Random isotopes in a harmonic rhombic chain: the zero-point energy

Atoms of mass 1 on the infinite rhombic chain (each hub A is linked to the next through two B sites in parallel) have one displacement x each. An A site (1/3 of all) has 4 neighbours, and a B site has 2 neighbours. A bond costs ½K(x_i − x_j)², with K = 1, and each site has a tether 2x². Independently, with probability 1/5, each B atom has its mass multiplied by 1/9.
Bound the quantum ground-state energy per atom, e, with ħ = 1.

Bounds and ranges, including those in percent, are rounded outwards (lower ends down, upper ends up). Gaps and other percentages come from the printed bounds.

Let ξ = 1 or 9 be the factor on a B atom's inverse mass, so that ξ_k = ⟨ξᵏ⟩ = 2.6, 17, 146.6, 1313. With D the force-constant matrix in mass-weighted coordinates, e = ½ tr √D per atom. This is 1.278400 to 1.278401 if every ξ = 1, and 2.906137 to 2.906138 if every ξ = 9. It is jointly concave in the ξ's and, as a trace norm, jointly convex in their square roots. By Jensen's inequality, the uniform crystal with ξ = 2.6 gives e ≤ 1.777, and that with ξ = 1.96 = ⟨√ξ⟩² gives e ≥ 1.603. With Φ the force constants, D has the spectrum of D′ = √Φ M⁻¹ √Φ, which is linear in the ξ's. Raising one ξ lowers D′^(−1/2), and with it the slope of e in any other, so e is also concave in the probability. Two pure domains thus give e ≥ 4/5 × 1.278400 + 1/5 × 2.906137 ≥ 1.603.

At most μ₀ = 1 mode per atom can have ω > 0. The moments μ_k = tr Dᵏ per atom are sums over closed walks on the atoms. Staying has the weight 8/m on A and 6/m on B, and stepping along a bond −K/m. Using one B atom j times brings a factor ξ_j:
μ₁ = 8/3 + 4ξ₁ = 196/15
μ₂ = 64/3 + (8/3)ξ₁ + 24ξ₂ = 6544/15
μ₃ = 512/3 + 32ξ₁ + 24ξ₂ + 144ξ₃ = 326584/15
μ₄ = 4096/3 + (1024/3)ξ₁ + (784/3)ξ₂ + (32/3)ξ₁² + 192ξ₃ + 864ξ₄ = 87701008/75

Now 2e sums ω over the modes, and μ_k sums ω²ᵏ. By Hölder's inequality, e ≤ ½√(μ₀μ₁) ≤ 1.8074 and e ≥ ½√(μ₁³/μ₂) ≥ 1.1306. Polynomials that are nonnegative for ω ≥ 0 and have no odd power beyond ω, summed over the modes, do better:
(ω − 3)²(ω − 7)²(ω² + 20ω + 121) = ω⁶ − 137ω⁴ + 9223ω² − 42000ω + 53361 ≥ 0, so 84000e ≤ 53361μ₀ + 9223μ₁ − 137μ₂ + μ₃, or e ≤ 1.6177.
ω(ω − 3)²(ω − 7)²(121ω³ + 2420ω² + 16741ω + 42000) = 121ω⁸ − 14477ω⁶ + 574183ω⁴ − 10257219ω² + 18522000ω ≥ 0, so 37044000e ≥ 10257219μ₁ − 574183μ₂ + 14477μ₃ − 121μ₄, or e ≥ 1.5451.

Such polynomials with n double roots need the moments up to μ_2n, and the best roots are Gauss nodes. The moments are exact, from an expansion in the fluctuations of ξ with the listed number of terms.
n | μ_2n/μ_(2n−1) | terms | e ≥ | e ≤ | gap/upper bound | seconds from n − 1 to n
2 | 53.7 | 83 | 1.5831 | 1.6096 | 1.6% | 0.002
3 | 54.4 | 230 | 1.60129 | 1.60411 | 0.18% | 0.003
4 | 54.4 | 581 | 1.60340 | 1.60403 | 0.039% | 0.004
5 | 54.4 | 1302 | 1.603917 | 1.603957 | 0.0025% | 0.005
6 | 54.4 | 2742 | 1.603932 | 1.603955 | 0.0014% | 0.009
7 | 54.4 | 5607 | 1.603952 | 1.603954 | 0.00012% | 0.02
In all, 1.603952 ≤ e ≤ 1.603954.

The random mixture lies 0.0002% to 0.0005% above two pure domains, so zero-point motion strictly favours demixing. At other probabilities, with n = 15:
probability | μ₁ | μ₂ | e ≥ | e ≤ | excess over domains
0.1 | 148/15 | 3632/15 | 1.441177 | 1.441178 | 0.0001% to 0.0003%
0.25 | 44/3 | 1600/3 | 1.685341 | 1.685342 | 0.0003% to 0.0005%
0.5 | 68/3 | 3056/3 | 2.092277 | 2.092278 | 0.0003% to 0.0005%
0.75 | 92/3 | 1504 | 2.499209 | 2.499210 | 0.0002% to 0.0003%
0.9 | 532/15 | 1795.2 | 2.743366 | 2.743367 | 0.00006% to 0.00014%